Adsorbed layer on the checkerboard lattice, with V₁, V₂, V₂′ and W

The infinite checkerboard lattice consists of the integer points (x, y) with x + y odd, with metric R² = x² + y². Only symmetries that also keep the grid of points with x and y both even count. Each site has an occupation n = 0 or 1, and H = Σ V nᵢnⱼ + Σ W nᵢnⱼnₖ, counting each pair once, with couplings labelled by symmetry class. The particles model adatoms on the bridge sites of an fcc(100) face, ignoring any lower symmetry of the substrate. W acts on every image of the straight row (0,−1), (1,0), (2,1) (2 per site).

class | R² | example | pairs per site
1 | 2 | (1,0) to (0,1) | 2
2 | 4 | (−1,0) to (1,0) | 1
2′ | 4 | (0,1) to (2,1) | 1

Bound the least energy per site E₀ at each coverage θ from 0 to 1, for (V₁, V₂, V₂′, W) = (5, 1, 1, −1), (3, −1, 1, 1), (3, 2, −1, 1), (20, −11, 5, −1), (8, 5, −4, −1), (8, 4, 1, 1), (12, 6, 2, 1), (3, 1, 1, 1), (6, 1, 2, 1) and (6, 5, 2, 1).

With spatial averages θ = ⟨n⟩, P = ⟨nᵢnⱼ⟩ and T = ⟨nᵢnⱼnₖ⟩, the energy per site is E = 2V₁P₁ + V₂P₂ + V₂′P₂′ + 2WT. An inequality that holds in every state of a small cluster can be averaged over all the cluster's symmetry images. That makes it a linear constraint on these moments in any configuration, periodic or not. Below, a, b, c, … are the values on a cluster's sites, in order, and brackets give the classes of their pairs. Coexisting domains of two structures attain the chord between their points (θ, E). Kanamori's method proves a chord to be E₀ by writing E minus the chord as a sum of nonnegative terms.

For (5, 1, 1, −1), E = 10P₁ + P₂ + P₂′ − 2T. A search of periodic cells suggests these structures, with moments (θ, P₁, P₂, P₂′, T):
I: the empty lattice; (0, 0, 0, 0, 0); E = 0
II: particles only at (1,0), with periods (2,2), (2,−2) (4-site √2×√2 cell); (1/4, 0, 0, 0, 0); E = 0
III: particles only where x ≡ 0 mod 2 (2-site cell); (1/2, 0, 1/2, 1/2, 0); E = 1
IV: vacancies only at (0,1), with periods (2,2), (2,−2) (4-site √2×√2 cell); (3/4, 1/2, 1/2, 1/2, 1/2); E = 5
V: the full lattice; (1, 1, 1, 1, 1); E = 10

On the straight row a (0,−1), b (1,0), c (2,1) [ab, bc in class 1; abc in T], ⟨ab(1−c) + bc(1−a)⟩ = 2P₁ − 2T, so L₁ = P₁ − T ≥ 0.
Chord I–II is exact, as E = 2L₁ + 8P₁ + P₂ + P₂′ ≥ 0.
On the square a (1,0), b (0,1), c (2,1), d (1,2) [ab, ac, bd, cd in class 1; ad, bc in 2′], the integer N = a+b+c+d has ⟨N⟩ = 4θ and ⟨N²⟩ = 4θ + 8P₁ + 4P₂′, so (N−1)(N−2) ≥ 0 gives L₂ = 1 − 4θ + 4P₁ + 2P₂′ ≥ 0.
On the square a (0,−1), b (−1,0), c (1,0), d (0,1) [ab, ac, bd, cd in 1; ad, bc in 2], N = a+b+c+d has ⟨N⟩ = 4θ and ⟨N²⟩ = 4θ + 8P₁ + 4P₂, so (N−1)(N−2) ≥ 0 gives L₃ = 1 − 4θ + 4P₁ + 2P₂ ≥ 0.
Chord II–III is exact, as E − (4θ − 1) = 2L₁ + (1/2)L₂ + (1/2)L₃ + 4P₁ ≥ 0.
On (1,0), (0,1) [in class 1], L₄ = ⟨(1−a)(1−b)⟩ = 1 − 2θ + P₁ ≥ 0.
On the sites of L₂, N = a+b+c+d has ⟨N⟩ = 4θ and ⟨N²⟩ = 4θ + 8P₁ + 4P₂′, so (N−2)(N−3) ≥ 0 gives L₅ = 3 − 8θ + 4P₁ + 2P₂′ ≥ 0.
On the sites of L₃, N = a+b+c+d has ⟨N⟩ = 4θ and ⟨N²⟩ = 4θ + 8P₁ + 4P₂, so (N−2)(N−3) ≥ 0 gives L₆ = 3 − 8θ + 4P₁ + 2P₂ ≥ 0.
Chord III–IV is exact, as E − (16θ − 7) = 2L₁ + 4L₄ + (1/2)L₅ + (1/2)L₆ ≥ 0.
On (0,1), (2,1) [in class 2′], L₇ = ⟨(1−a)(1−b)⟩ = 1 − 2θ + P₂′ ≥ 0.
On (−1,0), (1,0) [in class 2], L₈ = ⟨(1−a)(1−b)⟩ = 1 − 2θ + P₂ ≥ 0.
Chord IV–V is exact, as E − (20θ − 10) = 2L₁ + 8L₄ + L₇ + L₈ ≥ 0.

So at chemical potential μ the ground state has θ = 1/4 for 0 < μ < 4, θ = 1/2 for 4 < μ < 16 and θ = 3/4 for 16 < μ < 20. A linear program at fixed θ also bounds E₀, starting from the range that the one-site moment leaves each term alone (Fréchet's inequalities). The table gives its bound at the θ of II, III and IV as larger clusters are admitted, and the worst gap there, relative to the 7/4 by which III beats a random arrangement with the same θ, which has E = 11/4.

θ | 1/4 | 1/2 | 3/4 | gap
each term alone (Fréchet) | −1/2 | −1 | 9/2 | 114%
plus L on ≤ 3 sites | 0 | 0 | 5 | 57%
plus L on ≤ 4 sites | 0 | 1 | 5 | 0

For (3, −1, 1, 1), E = 6P₁ − P₂ + P₂′ + 2T. The candidates are:
I: θ = 0, E = 0
VI: particles only where y ≡ 0 mod 4 (4-site cell); (1/4, 0, 1/4, 0, 0); E = −1/4
III: θ = 1/2, E = 0
VII: vacancies only where y ≡ 0 mod 3 (6-site cell); (2/3, 1/3, 1/2, 1/2, 0); E = 2
VIII: vacancies only where y ≡ 0 mod 4 (4-site cell); (3/4, 1/2, 3/4, 1/2, 1/4); E = 13/4
V: θ = 1, E = 8

On the sites of L₈, L₉ = ⟨b(1−a)⟩ = θ − P₂ ≥ 0.
Chord I–VI is exact, as E + θ = L₉ + 6P₁ + P₂′ + 2T ≥ 0.
Chord VI–III is exact, as E − (θ − 1/2) = (1/2)L₂ + L₉ + 4P₁ + 2T ≥ 0.
On a (−1,0), b (1,0), c (0,1), d (1,2) [ac in 1; ab in 2; bd in 2′; acd in T], L₁₀ = ⟨a(1−c)(1−d) + ad(1−b) + b(1−a)(1−d)⟩ = 2θ − P₁ − P₂ − P₂′ + T ≥ 0.
Chord III–VII is exact, as E − (12θ − 6) = (3/2)L₅ + (1/2)L₆ + 2L₁₀ ≥ 0.
On the sites of L₁, L₁₁ = ⟨b(1−a)(1−c)⟩ = θ − 2P₁ + T ≥ 0.
Chord VII–VIII is exact, as E − (15θ − 8) = 5L₄ + L₅ + L₁₀ + L₁₁ ≥ 0.
Chord VIII–V is exact, as E − (19θ − 11) = 9L₄ + 2L₇ + L₁₀ + L₁₁ ≥ 0.
So θ = 1/4 for −1 < μ < 1, θ = 1/2 for 1 < μ < 12, θ = 2/3 for 12 < μ < 15 and θ = 3/4 for 15 < μ < 19.

For (3, 2, −1, 1), E = 6P₁ + 2P₂ − P₂′ + 2T. The candidates are:
I: θ = 0, E = 0
IX: particles only where y ≡ 1 mod 4 (4-site cell); (1/4, 0, 0, 1/4, 0); E = −1/4
III: θ = 1/2, E = 1/2
VII: θ = 2/3, E = 5/2
X: vacancies only where y ≡ 1 mod 4 (4-site cell); (3/4, 1/2, 1/2, 3/4, 1/4); E = 15/4
V: θ = 1, E = 9

On the sites of L₇, L₁₂ = ⟨b(1−a)⟩ = θ − P₂′ ≥ 0.
Chord I–IX is exact, as E + θ = L₁₂ + 6P₁ + 2P₂ + 2T ≥ 0.
Chord IX–III is exact, as E − (3θ − 1) = L₃ + L₁₂ + 2P₁ + 2T ≥ 0.
Chord III–VII is exact, as E − (12θ − 11/2) = (1/6)L₅ + (5/3)L₆ + (4/3)L₁₀ + (2/3)T ≥ 0.
Chord VII–X is exact, as E − (15θ − 15/2) = 3L₄ + (3/2)L₆ + L₁₀ + L₁₁ ≥ 0.
Chord X–V is exact, as E − (21θ − 12) = 9L₄ + 3L₈ + L₁₀ + L₁₁ ≥ 0.
So θ = 1/4 for −1 < μ < 3, θ = 1/2 for 3 < μ < 12, θ = 2/3 for 12 < μ < 15 and θ = 3/4 for 15 < μ < 21.

For (20, −11, 5, −1), E = 40P₁ − 11P₂ + 5P₂′ − 2T. The candidates are:
I: θ = 0, E = 0
VI: θ = 1/4, E = −11/4
III: θ = 1/2, E = −3
VIII: θ = 3/4, E = 55/4
V: θ = 1, E = 32

Chord I–VI is exact, as E + 11θ = 2L₁ + 11L₉ + 38P₁ + 5P₂′ ≥ 0.
Chord VI–III is exact, as E − (−θ − 5/2) = 2L₁ + (5/2)L₂ + 11L₉ + 28P₁ ≥ 0.
On a (−1,0), b (1,0), c (0,1), d (1,2) [ac, cd in 1; ab in 2; bd in 2′; acd in T], L₁₃ = ⟨a(1−b)(1−d) + (1−a)(1−c)(1−d) + bd(1−a)⟩ = 1 − 2θ + 2P₁ − P₂ + P₂′ − T ≥ 0.
Chord III–VIII is exact, as E − (67θ − 73/2) = 30L₄ + (3/2)L₅ + 9L₉ + 2L₁₃ ≥ 0.
Chord VIII–V is exact, as E − (73θ − 41) = 36L₄ + 3L₇ + 9L₉ + 2L₁₃ ≥ 0.
So θ = 1/4 for −11 < μ < −1, θ = 1/2 for −1 < μ < 67 and θ = 3/4 for 67 < μ < 73.

For (8, 5, −4, −1), E = 16P₁ + 5P₂ − 4P₂′ − 2T. The candidates are:
I: θ = 0, E = 0
IX: θ = 1/4, E = −1
III: θ = 1/2, E = 1/2
X: θ = 3/4, E = 7
V: θ = 1, E = 15

Chord I–IX is exact, as E + 4θ = 2L₁ + 4L₁₂ + 14P₁ + 5P₂ ≥ 0.
Chord IX–III is exact, as E − (6θ − 5/2) = 2L₁ + (5/2)L₃ + 4L₁₂ + 4P₁ ≥ 0.
On the sites of L₁₃, L₁₄ = ⟨ab(1−d) + (1−a)(1−c)(1−d) + d(1−a)(1−b)⟩ = 1 − 2θ + 2P₁ + P₂ − P₂′ − T ≥ 0.
Chord III–X is exact, as E − (26θ − 25/2) = 6L₄ + (3/2)L₆ + 2L₁₂ + 2L₁₄ ≥ 0.
Chord X–V is exact, as E − (32θ − 17) = 12L₄ + 3L₈ + 2L₁₂ + 2L₁₄ ≥ 0.
So θ = 1/4 for −4 < μ < 6, θ = 1/2 for 6 < μ < 26 and θ = 3/4 for 26 < μ < 32.

For (8, 4, 1, 1), E = 16P₁ + 4P₂ + P₂′ + 2T. The candidates are:
I: θ = 0, E = 0
II: θ = 1/4, E = 0
III: θ = 1/2, E = 5/2
VII: θ = 2/3, E = 47/6
XI: vacancies only at (3,0), (−2,1), (0,1), (3,2), with periods (4,4), (4,−4) (16-site 2√2×2√2 cell); (3/4, 1/2, 1/2, 5/8, 1/4); E = 89/8
XII: vacancies only where 2x − y ≡ 0 mod 5 (10-site √5×√5 cell); (4/5, 3/5, 3/5, 3/5, 2/5); E = 67/5
V: θ = 1, E = 23

Chord I–II is exact, as E = 16P₁ + 4P₂ + P₂′ + 2T ≥ 0.
Chord II–III is exact, as E − (10θ − 5/2) = (1/2)L₂ + 2L₃ + 6P₁ + 2T ≥ 0.
Chord III–VII is exact, as E − (32θ − 27/2) = (3/2)L₅ + 3L₆ + 2L₁₀ ≥ 0.
On the centred square a (0,−1), b (2,−1), c (1,0), d (0,1), e (2,1), add these lines, whose means follow the arrows:
  −c − 2(a + b + d + e) → −9θ
  ad + be → 2P₂
  ab + de → 2P₂′
  ace + bcd → 2T
Over 2⁵ states the least sum is −4, so L₁₅ = 4 − 9θ + 2P₂ + 2P₂′ + 2T ≥ 0.
Chord VII–XI is exact, as E − ((79/2)θ − 37/2) = 12L₄ + (3/2)L₆ + L₁₁ + (1/2)L₁₅ ≥ 0.
Chord XI–XII is exact, as E − ((91/2)θ − 23) = 18L₄ + 3L₈ + L₁₁ + (1/2)L₁₅ ≥ 0.
Chord XII–V is exact, as E − (48θ − 25) = 20L₄ + L₇ + 4L₈ + 2L₁₁ ≥ 0.
So θ = 1/4 for 0 < μ < 10, θ = 1/2 for 10 < μ < 32, θ = 2/3 for 32 < μ < 79/2, θ = 3/4 for 79/2 < μ < 91/2 and θ = 4/5 for 91/2 < μ < 48.

For (12, 6, 2, 1), E = 24P₁ + 6P₂ + 2P₂′ + 2T. The candidates are:
I: θ = 0, E = 0
II: θ = 1/4, E = 0
III: θ = 1/2, E = 4
VII: θ = 2/3, E = 12
XIII: vacancies only where 3x + y ≡ 1 mod 8 (8-site cell); (3/4, 1/2, 1/2, 1/2, 3/8); E = 67/4
XII: θ = 4/5, E = 20
V: θ = 1, E = 34

Chord I–II is exact, as E = 24P₁ + 6P₂ + 2P₂′ + 2T ≥ 0.
Chord II–III is exact, as E − (16θ − 4) = L₂ + 3L₃ + 8P₁ + 2T ≥ 0.
Chord III–VII is exact, as E − (48θ − 20) = 2L₄ + 2L₅ + 4L₆ + 2L₁₀ ≥ 0.
Chord VII–XIII is exact, as E − (57θ − 26) = 16L₄ + 2L₆ + L₁₅ ≥ 0.
Chord XIII–XII is exact, as E − (65θ − 32) = 24L₄ + 4L₈ + L₁₅ ≥ 0.
Chord XII–V is exact, as E − (70θ − 36) = 28L₄ + 2L₇ + 6L₈ + 2L₁₁ ≥ 0.
So θ = 1/4 for 0 < μ < 16, θ = 1/2 for 16 < μ < 48, θ = 2/3 for 48 < μ < 57, θ = 3/4 for 57 < μ < 65 and θ = 4/5 for 65 < μ < 70.

For (3, 1, 1, 1), E = 6P₁ + P₂ + P₂′ + 2T. The candidates are:
I: θ = 0, E = 0
II: θ = 1/4, E = 0
III: θ = 1/2, E = 1
VII: θ = 2/3, E = 3
XII: θ = 4/5, E = 28/5
V: θ = 1, E = 10

Chord I–II is exact, as E = 6P₁ + P₂ + P₂′ + 2T ≥ 0.
Chord II–III is exact, as E − (4θ − 1) = (1/2)L₂ + (1/2)L₃ + 2P₁ + 2T ≥ 0.
Chord III–VII is exact, as E − (12θ − 5) = (5/6)L₅ + (5/6)L₆ + (2/3)L₁₀ + (4/3)T ≥ 0.
Chord VII–XII is exact, as E − ((39/2)θ − 10) = 8L₄ + L₁₁ + (1/2)L₁₅ ≥ 0.
Chord XII–V is exact, as E − (22θ − 12) = 10L₄ + L₇ + L₈ + 2L₁₁ ≥ 0.
So θ = 1/4 for 0 < μ < 4, θ = 1/2 for 4 < μ < 12, θ = 2/3 for 12 < μ < 39/2 and θ = 4/5 for 39/2 < μ < 22.

For (6, 1, 2, 1), E = 12P₁ + P₂ + 2P₂′ + 2T. The candidates are:
I: θ = 0, E = 0
II: θ = 1/4, E = 0
III: θ = 1/2, E = 3/2
VII: θ = 2/3, E = 11/2
XIV: vacancies only at (0,−1), (3,0), (0,1), (1,4), with periods (4,4), (4,−4) (16-site 2√2×2√2 cell); (3/4, 1/2, 5/8, 1/2, 1/4); E = 65/8
XII: θ = 4/5, E = 49/5
V: θ = 1, E = 17

Chord I–II is exact, as E = 12P₁ + P₂ + 2P₂′ + 2T ≥ 0.
Chord II–III is exact, as E − (6θ − 3/2) = L₂ + (1/2)L₃ + 6P₁ + 2T ≥ 0.
Chord III–VII is exact, as E − (24θ − 21/2) = 2L₅ + (3/2)L₆ + 2L₁₀ ≥ 0.
Chord VII–XIV is exact, as E − ((63/2)θ − 31/2) = 12L₄ + (1/2)L₅ + L₁₁ + (1/2)L₁₅ ≥ 0.
Chord XIV–XII is exact, as E − ((67/2)θ − 17) = 14L₄ + L₇ + L₁₁ + (1/2)L₁₅ ≥ 0.
Chord XII–V is exact, as E − (36θ − 19) = 16L₄ + 2L₇ + L₈ + 2L₁₁ ≥ 0.
So θ = 1/4 for 0 < μ < 6, θ = 1/2 for 6 < μ < 24, θ = 2/3 for 24 < μ < 63/2, θ = 3/4 for 63/2 < μ < 67/2 and θ = 4/5 for 67/2 < μ < 36.

For (6, 5, 2, 1), E = 12P₁ + 5P₂ + 2P₂′ + 2T. The candidates are:
I: θ = 0, E = 0
II: θ = 1/4, E = 0
XV: particles only where 2x + y ≡ 0, 1 mod 6 (6-site cell); (1/3, 1/12, 0, 0, 0); E = 1
XVI: particles only where 3x + y ≡ 1, 3 mod 8 (8-site cell); (1/2, 1/8, 1/4, 1/4, 0); E = 13/4
VII: θ = 2/3, E = 15/2
XIII: θ = 3/4, E = 41/4
XII: θ = 4/5, E = 61/5
V: θ = 1, E = 21

Chord I–II is exact, as E = 12P₁ + 5P₂ + 2P₂′ + 2T ≥ 0.
Chord II–XV is exact, as E − (12θ − 3) = (1/2)L₂ + (5/2)L₃ + P₂′ + 2T ≥ 0.
On a (1,−2), b (0,−1), c (2,−1), d (−1,0), e (1,0), f (3,0), g (0,1), k (2,1), l (1,2), add:
  −(a + d + f + l) − 2(b + c + g + k) − 3e → −15θ
  ab + ac + bd + be + ce + cf + dg + eg + ek + fk + gl + kl → 12P₁
  bg + ck + de + ef → 4P₂
  ae + bc + el + gk → 4P₂′
  bek + ceg → 2T
Over 2⁹ states the least sum is −4, so L₁₆ = 4 − 15θ + 12P₁ + 4P₂ + 4P₂′ + 2T ≥ 0.
Chord XV–XVI is exact, as E − ((27/2)θ − 7/2) = (3/2)L₃ + (1/2)L₁₆ + T ≥ 0.
On the sites of L₁₅, add:
  −2(a + b + d + e) − 3c → −11θ
  ac + bc + cd + ce → 4P₁
  ad + be → 2P₂
  ab + de → 2P₂′
  ace + bcd → 2T
Over 2⁵ states the least sum is −4, so L₁₇ = 4 − 11θ + 4P₁ + 2P₂ + 2P₂′ + 2T ≥ 0.
Chord XVI–VII is exact, as E − ((51/2)θ − 19/2) = (1/2)L₅ + 2L₆ + (1/2)L₁₇ + T ≥ 0.
Chord VII–XIII is exact, as E − (33θ − 29/2) = 6L₄ + (3/2)L₆ + L₁₅ ≥ 0.
Chord XIII–XII is exact, as E − (39θ − 19) = 12L₄ + 3L₈ + L₁₅ ≥ 0.
Chord XII–V is exact, as E − (44θ − 23) = 16L₄ + 2L₇ + 5L₈ + 2L₁₁ ≥ 0.
So θ = 1/4 for 0 < μ < 12, θ = 1/3 for 12 < μ < 27/2, θ = 1/2 for 27/2 < μ < 51/2, θ = 2/3 for 51/2 < μ < 33, θ = 3/4 for 33 < μ < 39 and θ = 4/5 for 39 < μ < 44.

The searches whose results were kept took 0.3 s, with candidate clusters and inequalities already listed.